Weighted clusters for the spin-1/2 Heisenberg model on the anisotropic kagome lattice, J = (1, −1)

Spins 1/2 sit on the infinite anisotropic kagome lattice. Its 2D cell has three sites (A, B1, B2), and B1(0,1) is B1 shifted by (0,1) cells. Each cell's six bonds form two symmetry classes:
class 1, J₁ = 1: A–B1, A–B1(0,1), A–B2, A–B2(−1,1) (making a connected net)
class 2, J₂ = −1: B1–B2, B1–B2(−1,0) (making chains)
H = Σ J Sᵢ·Sⱼ counts each bond once, with ħ = 1. Bound the ground-state energy per site, e.

Bounds are rounded outwards (lower ones down, upper ones up). Unless stated otherwise, gaps and percentages come from the printed numbers.

Let c₁, c₂ be the means of ⟨S·S⟩ over each class. Then e = (4/3)c₁ − (2/3)c₂. Adding angular momenta shows −c₂ ≥ −1/4 on a bond and 4c₁ ≥ −3/2 on a four-arm star (A, B1, B2, B1(0,1), B2(−1,1)). Multiplying by 2/3 and 1/3 and summing gives e ≥ −0.6667.

Any state bounds e from above. These repeat a unit along the given cell vectors, perhaps with commuting or disjoint gates on top, so that interval arithmetic can evaluate them on the infinite lattice.
optimized unit | repeated by | e ≤
three unentangled spins | (1,0) (0,1) | −0.5 + 10⁻⁶
three spins with 6 commuting gates exp(−iθSᶻSᶻ), one a bond, in local axes | (1,0) (0,1) | −0.6100
one 12-site cluster | (2,−2) (1,1) | −0.5906
one 12-site cluster joined by three 4-site gates | (2,−2) (1,1) | −0.6202

For Anderson's cluster bound, spread one cell's total couplings, 4 for c₁ and −2 for c₂, over the matching terms in a cluster, to make an operator W. Averaged over its symmetry copies, ⟨W⟩ = 3e in the ground state, so e ≥ λ/3 for its lowest eigenvalue λ. The weights can be tuned, and other terms added with weights that cancel over equivalent places, since neither changes that average. These are six of 49 clusters tried with tuned weights, each the best trade-off of bound and simplicity in its size range, except V, picked as a weaker contrast:
I, A with its four neighbours: A, B1, B2, B1(0,1), B2(−1,1)
II, A with its four neighbours and three further sites: A, B1, B2, B1(0,1), B2(−1,1), B1(−1,1), A(−1,1), B1(1,0)
III, a triangle with four of its six neighbours and four further sites: A, B1, B2, A(0,−1), A(1,−1), B1(1,0), B2(−1,0), B2(0,−1), B1(1,−1), B1(0,−1), B2(1,−1)
IV, a triangle with its six neighbours and four further sites: A, B1, B2, A(0,−1), A(1,−1), B1(1,0), B2(−1,0), B1(0,1), B2(−1,1), B2(0,−1), B1(1,−1), B1(0,−1), B2(1,−1)
V, A with its four neighbours and eight further sites: A, B1, B2, B1(0,1), B2(−1,1), B1(1,0), B2(−1,0), B2(0,1), B1(−1,1), A(0,1), A(0,−1), A(1,−1), A(−1,1)
VI, a hexagon with its six neighbours and four further sites: A, B2, B1(1,0), A(1,0), B2(0,1), B1(0,1), A(0,1), A(1,−1), B1, B2(1,0), B1(1,1), B2(−1,1), B1(1,−1), B1(0,2), B2(1,−1), B2(−1,2)

The table has certified lower bounds on e, with the number of free weights in brackets. The gap is from a row's best bound to the best trial state's energy, relative to that energy's magnitude, 0.6202.
cluster | sites | bonds by class | equal weights | tuned weights | added pair terms | added four-site terms | gap | seconds
I | 5 | 4+2 | −0.6667 | none free | none free | none free | 7.5% | <0.1
II | 8 | 6+4 | −0.6976 | −0.6488 (8) | −0.6485 (15) | −0.6484 (72) | 4.5% | 0.3
III | 11 | 10+6 | −0.6679 | −0.6411 (7) | −0.6411 (15) | not run | 3.4% | 0.4
IV | 13 | 12+7 | −0.6510 | −0.6381 (9) | −0.6340 (24) | not run | 2.2% | 2
V | 13 | 12+6 | −0.7297 | −0.6461 (3) | −0.6371 (6) | not run | 2.7% | 1
VI | 16 | 16+8 | −0.6473 | −0.6365 (5) | −0.6317 (14) | not run | 1.9% | 28
On VI, tuned weights close 40% of the gap from −0.6473 and added pair terms 18%.

Number the sites of IV from 1 to 13. Each row's terms share its weight evenly.
for | terms | equal weight | mean in a ground state of that W | tuned weight
c₁ | 1–2, 1–3 | 2/3 | −0.323 | 0.656
c₁ | 1–8, 1–9 | 2/3 | −0.407 | 0.456
c₁ | 2–4, 3–5 | 2/3 | −0.327 | 0.971
c₁ | 4–7, 5–6 | 2/3 | −0.392 | 0.559
c₁ | 4–10, 5–11 | 2/3 | −0.367 | 0.763
c₁ | 4–12, 5–13 | 2/3 | −0.394 | 0.595
c₂ | 2–3 | −2/7 | 0.229 | −1.21
c₂ | 2–7, 3–6 | −4/7 | 0.239 | −0.41
c₂ | 8–9 | −2/7 | 0.250 | 0.118
c₂ | 10–11 | −2/7 | 0.220 | −0.858
c₂ | 10–12, 11–13 | −4/7 | 0.249 | 0.36
Equal weights let c₁ be −0.407 on 1–8 but −0.323 on the equivalent 1–2. Tuning gives these two terms the weights 0.23 and 0.33, and both means become −0.361 in a mixture of the tuned W's lowest states. For total Sᶻ = 1/2, 3/2, 5/2, 7/2, 9/2, W's lowest levels are −1.9144, −1.9144, −1.9143, −1.9141, −1.3027, and no other sector goes below the least of them. With these rounded weights, interval Cholesky factorization proves W ≥ −1.9145, so e ≥ −0.6382. The table's −0.6381 comes from a separate certificate, with the weights tuned to seven decimals.

That optimum still tells apart operators that the lattice makes equivalent. Added terms equalize the sets (a), (b) and (c) in turn, each the best of up to four tried, using six of the 15 further free weights.
set | added terms | mean just before its turn | weight
(a) | S·S on 2–8, 3–9 | 0.228 | −0.067
(a) | S·S on 2–12, 3–13 | 0.227 | −0.335
(a) | S·S on 6–11, 7–10 | 0.246 | 0.402
(b) | S·S on 2–9, 3–8 | 0.229 | 0.053
(b) | S·S on 2–10, 3–11 | 0.229 | −0.394
(b) | S·S on 6–13, 7–12 | 0.249 | 0.341
(c) | S·S on 2–13, 3–12 | 0.209 | −0.091
(c) | S·S on 6–9, 7–8 | 0.221 | 0.104
(c) | S·S on 6–10, 7–11 | 0.210 | −0.013
The eleven earlier weights are now 1.03, 0.648, 0.844, 0.437, 0.57, 0.471, −0.868, −1.021, 0.136, −0.524, 0.277. With this rounding, W ≥ −1.9034, so e ≥ −0.6345, a gain of 0.0037. With unrounded weights, the three steps bring 40%, 53% and 7% of the gain. The table's −0.6340 comes from a separate certificate, with all 24 free weights tuned to seven decimals.

The best lower bound is the table's entry for VI with added pair terms, whose certificate isn't printed. So −0.6317 ≤ e ≤ −0.6202, which is 0.1202 to 0.1317 below the unentangled state's −0.5. Quantum Monte Carlo on 972 sites at temperature 1/40 gives an uncertified −0.6241 ± 0.0001, 66% of the way from the lower bound to the upper.
uncertified mean | optimum of cluster VI | best trial state | difference × coefficient in e
c₁ | −0.3565 | −0.3526 | 0.0052
c₂ | 0.2344 | 0.2252 | 0.0061
The last column adds up to 0.0113, which differs from cluster VI's gap of 0.0115 owing to rounding.

Retuning cluster IV, without added terms, at other values of J₂ gives these bounds, beside its uncertified means:
J₂ | e ≥ | c₁ | c₂
−1.75 | −0.7569 | −0.36 | 0.24
−1.5 | −0.7171 | −0.36 | 0.24
−1.25 | −0.6774 | −0.36 | 0.24
−0.75 | −0.5990 | −0.36 | 0.23
−0.5 | −0.5603 | −0.36 | 0.23
0 | −0.4843 | −0.36 | 0.22
Used as a trial state at another J₂, the original ground state has energy e + ((2/3)c₂)(J₂ + 1), which can't be below that row's bound. Since e ≤ −0.6202, J₂ = 0 gives c₂ ≥ (−0.4843 + 0.6202)/(2/3) ≥ 0.203.